Weighted clusters for the spin-1/2 XXZ model on the pendant-spin square-octagon lattice, J = (1, 1, 1), Δ = 0.5

Spins 1/2 sit on the infinite square-octagon lattice with one extra site hanging from every site. Its 2D cell has eight sites (A1 to A4, B1 to B4), and A3(0,−1) is A3 shifted by (0,−1) cells. Each cell's ten bonds form three symmetry classes:
class 1, J₁ = 1: A1–A2, A1–A4, A2–A3, A3–A4 (making squares)
class 2, J₂ = 1: A1–A3(0,−1), A2–A4(−1,0) (making dimers)
class 3, J₃ = 1: A1–B1, A2–B2, A3–B3, A4–B4 (to the pendant sites, making dimers)
H = Σ J (SˣᵢSˣⱼ + SʸᵢSʸⱼ + Δ SᶻᵢSᶻⱼ) counts each bond once, with Δ = 0.5 and ħ = 1. Bound the ground-state energy per site, e.

Bounds are rounded outwards (lower ones down, upper ones up). Unless stated otherwise, gaps and percentages come from the printed numbers.

Let t₁, t₂, t₃ be the means of ⟨SˣSˣ + SʸSʸ⟩ over each class and z₁, z₂, z₃ those of ⟨SᶻSᶻ⟩ over each class. Then e = 0.5 t₁ + 0.25 t₂ + 0.5 t₃ + 0.25 z₁ + 0.125 z₂ + 0.25 z₃. One bond splits by its total Sᶻ, with levels −0.625, 0.375, 0.125. Term by term, e ≥ −(5/4) × 0.625 > −0.7813.

Any state bounds e from above. These repeat a unit along the given cell vectors, perhaps with commuting or disjoint gates on top, so that interval arithmetic can evaluate them on the infinite lattice.
optimized unit | repeated by | e ≤
16 unentangled spins | (1,1) (1,−1) | −0.3125 + 10⁻⁶
16 spins with 20 commuting gates exp(−iθSᶻSᶻ), one a bond, in local axes | (1,1) (1,−1) | −0.3856
one 16-site cluster | (1,1) (1,−1) | −0.3865
one 16-site cluster joined by three 4-site gates | (1,1) (1,−1) | −0.3946

For Anderson's cluster bound, spread one cell's total couplings, 4 for t₁, 2 for t₂, 4 for t₃, 2 for z₁, 1 for z₂ and 2 for z₃, over the matching terms in a cluster, to make an operator W. Averaged over its symmetry copies, ⟨W⟩ = 8e in the ground state, so e ≥ λ/8 for its lowest eigenvalue λ. The weights can be tuned, and other terms added with weights that cancel over equivalent places, since neither changes that average. These are six of 50 clusters tried with tuned weights, each the best trade-off of bound and simplicity in its size range, except V, picked as a weaker contrast:
I, A1 with its four neighbours and one further site: A1, A3(0,−1), B1, B3(0,−1), A2, A4
II, a class-1 bond with its six neighbours: A1, A2, A3, A4, B1, B2, A3(0,−1), A4(−1,0)
III, A1 with its four neighbours and five further sites: A1, A3(0,−1), B1, A2, A4, A3, B2, B4, A2(1,0), A4(−1,0)
IV, a class-1 square with its eight neighbours: A1, A2, A3, A4, B1, B2, B3, B4, A1(0,1), A2(1,0), A3(0,−1), A4(−1,0)
V, a class-2 bond with its six neighbours and four further sites: A1, A3(0,−1), B1, B3(0,−1), A2, A4, A2(0,−1), A4(0,−1), A3, A1(0,−1), B3, B1(0,−1)
VI, a class-1 square with its eight neighbours and two further sites: A1, A2, A3, A4, B2, B4, B1, B3, A2(1,0), A4(−1,0), A1(0,1), A3(0,−1), B1(0,1), B3(0,−1)

The table has certified lower bounds on e, with the number of free weights in brackets. The gap is from a row's best bound to the best trial state's energy, relative to that energy's magnitude, 0.3946.
cluster | sites | bonds by class | equal weights | tuned weights | added pair terms | added four-site terms | gap | seconds
I | 6 | 2+1+2 | −0.4614 | −0.4374 (2) | −0.4356 (4) | −0.4356 (6) | 10% | 0.2
II | 8 | 4+2+2 | −0.4550 | −0.4224 (4) | −0.4208 (8) | −0.4208 (66) | 6.6% | 0.7
III | 10 | 4+3+3 | −0.4255 | −0.4167 (6) | −0.4131 (24) | not run | 4.7% | 0.6
IV | 12 | 4+4+4 | −0.4129 | none free | none free | not run | 4.6% | 0.2
V | 12 | 8+1+4 | −0.4427 | −0.4239 (4) | −0.4126 (10) | not run | 4.6% | 1
VI | 14 | 4+4+6 | −0.4294 | −0.4087 (6) | −0.4044 (28) | not run | 2.5% | 9
On VI, tuned weights close 59% of the gap from −0.4294 and added pair terms 12%.

Number the sites of VI from 1 to 14. Each row's terms share its weight evenly.
for | terms | equal weight | mean in a ground state of that W | tuned weight
t₁ | 1–2, 1–4, 2–3, 3–4 | 4 | −0.263 | 4
t₂ | 1–12, 3–11 | 1 | −0.128 | 1.5
t₂ | 2–10, 4–9 | 1 | −0.279 | 0.5
t₃ | 1–7, 3–8 | 4/3 | −0.338 | 1.9
t₃ | 2–5, 4–6 | 4/3 | −0.315 | 2
t₃ | 11–13, 12–14 | 4/3 | −0.477 | 0.1
z₁ | 1–2, 1–4, 2–3, 3–4 | 2 | −0.070 | 2
z₂ | 1–12, 3–11 | 0.5 | −0.028 | 0.2
z₂ | 2–10, 4–9 | 0.5 | −0.060 | 0.8
z₃ | 1–7, 3–8 | 2/3 | −0.112 | 1.1
z₃ | 2–5, 4–6 | 2/3 | −0.088 | 0.4
z₃ | 11–13, 12–14 | 2/3 | −0.229 | 0.5
Equal weights let t₃ be −0.477 on 11–13 but −0.315 on the equivalent 2–5. Tuning gives these two terms the weights 0.050 and 1.0, and both means become −0.363 in a mixture of the tuned W's lowest states. For total Sᶻ = 0, 1, 2, 3, 4, W's lowest levels are −3.2697, −3.2534, −3.1765, −3.0137, −2.6574, and no other sector goes below the least of them. With these rounded weights, interval Cholesky factorization proves W ≥ −3.2697, so e ≥ −0.4088. The table's −0.4087 comes from a separate certificate, with the weights tuned to seven decimals.

That optimum still tells apart operators that the lattice makes equivalent. Added terms equalize the sets (a), (b) and (c) in turn, each the best of up to four tried, using four of the 22 further free weights.
set | added terms | mean just before its turn | weight
(a) | SˣSˣ + SʸSʸ on 1–14, 3–13 | 0.189 | −0.67
(a) | SˣSˣ + SʸSʸ on 5–10, 6–9 | 0.226 | 0.48
(a) | SˣSˣ + SʸSʸ on 7–12, 8–11 | 0.227 | 0.19
(b) | SˣSˣ + SʸSʸ on 9–10 | 0.334 | 0.07
(b) | SˣSˣ + SʸSʸ on 11–12 | 0.170 | −0.07
(c) | SˣSˣ + SʸSʸ on 5–9, 6–10 | 0.217 | 0.14
(c) | SˣSˣ + SʸSʸ on 7–11, 8–12 | 0.180 | −0.14
The twelve earlier weights are now 4, 0.86, 1.14, 2.39, 1.77, −0.16, 2, 0.87, 0.13, 0.63, 0.6, 0.77. With this rounding, W ≥ −3.2442, so e ≥ −0.4056, a gain of 0.0032. With unrounded weights, the three steps bring 53.7%, 35.5% and 10.8% of the gain. The table's −0.4044 comes from a separate certificate, with all 28 free weights tuned to seven decimals.

The best lower bound is the table's entry for VI with added pair terms, whose certificate isn't printed. So −0.4044 ≤ e ≤ −0.3946, which is 0.0821 to 0.0919 below the unentangled state's −0.3125. Quantum Monte Carlo on 800 sites at temperature 1/40 gives an uncertified −0.3959 ± 0.0001, 87% of the way from the lower bound to the upper.
uncertified mean | optimum of cluster VI | best trial state | difference × coefficient in e
t₁ | −0.2279 | −0.2221 | 0.0029
t₂ | −0.2281 | −0.2097 | 0.0046
t₃ | −0.3652 | −0.3627 | 0.0013
z₁ | −0.0496 | −0.0487 | 0.0002
z₂ | −0.0476 | −0.0462 | 0.0002
z₃ | −0.1297 | −0.1273 | 0.0006
The last column adds up to 0.0098, which is cluster VI's gap.

Reusing cluster IV, without added terms, at other values of Δ gives these bounds, beside some of its uncertified means:
Δ | e ≥ | z₁ | z₂ | z₃
−0.1 | −0.3594 | −0.04 | −0.04 | −0.09
0.1 | −0.3751 | −0.04 | −0.04 | −0.11
0.3 | −0.3929 | −0.05 | −0.05 | −0.12
0.7 | −0.4354 | −0.06 | −0.06 | −0.15
0.9 | −0.4615 | −0.07 | −0.08 | −0.17
1.3 | −0.5334 | −0.14 | −0.17 | −0.21
Used as a trial state at another Δ, the original ground state has energy e + (0.5 z₁ + 0.25 z₂ + 0.5 z₃)(Δ − 0.5), which can't be below that row's bound. Since e ≤ −0.3946, Δ = 0.9 gives 0.5 z₁ + 0.25 z₂ + 0.5 z₃ ≥ (−0.4615 + 0.3946)/0.4 ≥ −0.168 and Δ = −0.1 gives 0.5 z₁ + 0.25 z₂ + 0.5 z₃ ≤ (−0.3594 + 0.3946)/(−0.6) ≤ −0.058.